Certified bond orders and charges of a C₁₂H₁₂ hydrocarbon with one pentagon in the Hubbard model

The molecule is C₁₂H₁₂, with the SMILES C=CC=C(C=C)C=C1C=CC=C1. Its 12 carbons, numbered in that order, have one π orbital each, and the 12 bonds are 1–2–3–4–5–6, 7–8–9–10–11–12, 4–7 and 8–12. The Hamiltonian is H = −t Σ hᵢⱼ + U Σ nᵢ↑nᵢ↓, where hᵢⱼ = Σσ (c†ᵢσ cⱼσ + h.c.) hops along a bond. Here t = 1 and U = 1, so energies are in units of t.

Consider the lowest state of this finite lattice model with 12 π electrons and total spin S = Sᶻ = 0, or the equal mixture if there are several. We bound its expectation values of 12 local operators X, such as h₅₆, n₉, n₇↑n₇↓ and S₅·S₆. A bond's order is ⟨hᵢⱼ⟩/2.

Bounds are rounded outwards (lower ones down, upper ones up). Ratios and percentages come from the printed numbers.

The Hückel levels are −2.219, −1.893, −1.301, −1, −0.618, −0.494, 0.118, 0.676, 1.271, 1.618, 1.714 and 2.128, so 12 free electrons close a shell below a gap of 0.612. Atom by atom, the frontier orbitals are (0.42, 0.21, −0.32, −0.36, 0.24, 0.48, −0.10, 0.31, 0.13, −0.25, −0.25, 0.13) at −0.494 and (0.51, −0.06, −0.51, 0.12, 0.01, −0.12, 0.48, −0.18, −0.23, 0.20, 0.20, −0.23) at 0.118. A Lanczos vector of spin 0 over 853,776 determinants shows that the lowest singlet has ⟨H⟩ ≤ −12.2438, against −12.0148 for the best determinant found, a correlation energy of 0.2290. So that singlet's ⟨X⟩ lies between the least and greatest values over all moments that obey its ceiling on ⟨H⟩, make ⟨A†B⟩ a positive semidefinite matrix, and have ⟨A†Z⟩ = 0 for Z = Σnᵢ − 12 and the total Sᶻ and S⁺. They are also invariant under spin rotations and the symmetry (9↔12, 10↔11). A and B run over 1, cᵢσ, nᵢ, nᵢ↑nᵢ↓, cᵢ↑cᵢ↓ and the spins Sᵢ and the families below, together with adjoints, spin-rotated images and i ↔ j.

level | added | moments | ⟨H⟩ ≥ | room under the ceiling | room/correlation energy | seconds for all X
1 | nᵢ↓cᵢ↑ on the 12 atoms | 496 | −12.4578 | 0.2140 | 93% | 8.0
2 | Sᶻᵢcⱼ↑ + S⁻ᵢcⱼ↓ on the 12 bonds | 986 | −12.3336 | 0.0898 | 39% | 28
3 | Sᶻᵢcₖ↑ + S⁻ᵢcₖ↓ on the 14 pairs i, k two bonds apart | 1865 | −12.2818 | 0.0380 | 17% | 140
4 | stationarity conditions, ⟨[H, A†B]⟩ = 0, true of any eigenstate, for A and B of the form cᵢ↑ or nᵢ↓cᵢ↑ | 1997 | −12.2815 | 0.0377 | 16% | 170

Each end of each interval on ⟨X⟩ has its own verified certificate.

X | free electrons | level 1 | level 2 | level 3 | level 4 | symmetry-averaged trial state
h₁₂ | 1.656 | [1.00, 1.93] | [1.27, 1.85] | [1.410, 1.785] | [1.502, 1.705] | 1.637
h₂₃ | 1.079 | [0.47, 1.60] | [0.67, 1.42] | [0.803, 1.292] | [0.950, 1.144] | 1.043
h₃₄ | 1.280 | [0.60, 1.66] | [0.91, 1.55] | [1.069, 1.476] | [1.178, 1.360] | 1.300
h₄₅ | 0.835 | [0.28, 1.38] | [0.47, 1.20] | [0.597, 1.064] | [0.752, 0.914] | 0.826
h₅₆ | 1.806 | [1.19, 1.97] | [1.44, 1.92] | [1.573, 1.874] | [1.636, 1.818] | 1.759
h₅₆ − h₄₅ | 0.971 | [−0.09, 1.66] | [0.30, 1.42] | [0.537, 1.260] | [0.735, 1.038] | 0.933
n₇ | 0.766 | [0.48, 1.28] | [0.59, 1.11] | [0.670, 1.003] | [0.783, 0.892] | 0.824
n₉ | 1.128 | [0.81, 1.33] | [0.94, 1.26] | [1.003, 1.206] | [1.066, 1.132] | 1.107
n₇↑n₇↓ | 0.146 | [0.00, 0.39] | [0.03, 0.28] | [0.068, 0.222] | [0.096, 0.185] | 0.138
n₉↑n₉↓ | 0.318 | [0.04, 0.42] | [0.14, 0.37] | [0.196, 0.334] | [0.219, 0.304] | 0.270
S₄·S₅ | −0.065 | [−0.57, 0.57] | [−0.23, 0.02] | [−0.157, −0.016] | [−0.146, −0.025] | −0.077
S₅·S₆ | −0.306 | [−0.62, 0.62] | [−0.50, −0.24] | [−0.456, −0.293] | [−0.414, −0.307] | −0.378

Level 2 proves that bond 5–6 has a higher order than 4–5. Level 3 proves that atom 9 has a negative π charge. Level 4 proves that the interaction lowers ⟨S₅·S₆⟩ and that atom 7 has a positive π charge. Subtracting level 4's intervals of h₅₆ and h₄₅ would give [0.722, 1.066], 1.14 times as wide as bounding the difference itself. Stationarity narrows the intervals by 14% for S₄·S₅ up to 67% for n₉.

A worse trial state raises the ceiling. At level 3 the interval for h₄₅ then grows like this:

ceiling raised by | room | interval | width/√room
0 | 0.0380 | [0.597, 1.064] | 2.4
0.04 | 0.0780 | [0.490, 1.158] | 2.4
0.1 | 0.1380 | [0.372, 1.257] | 2.4
0.6 | 0.6380 | [−0.187, 1.655] | 2.3

From the first row to the third, the width goes as the room to the power 0.50, near the ½ expected if the least energy at fixed ⟨X⟩ is quadratic in ⟨X⟩.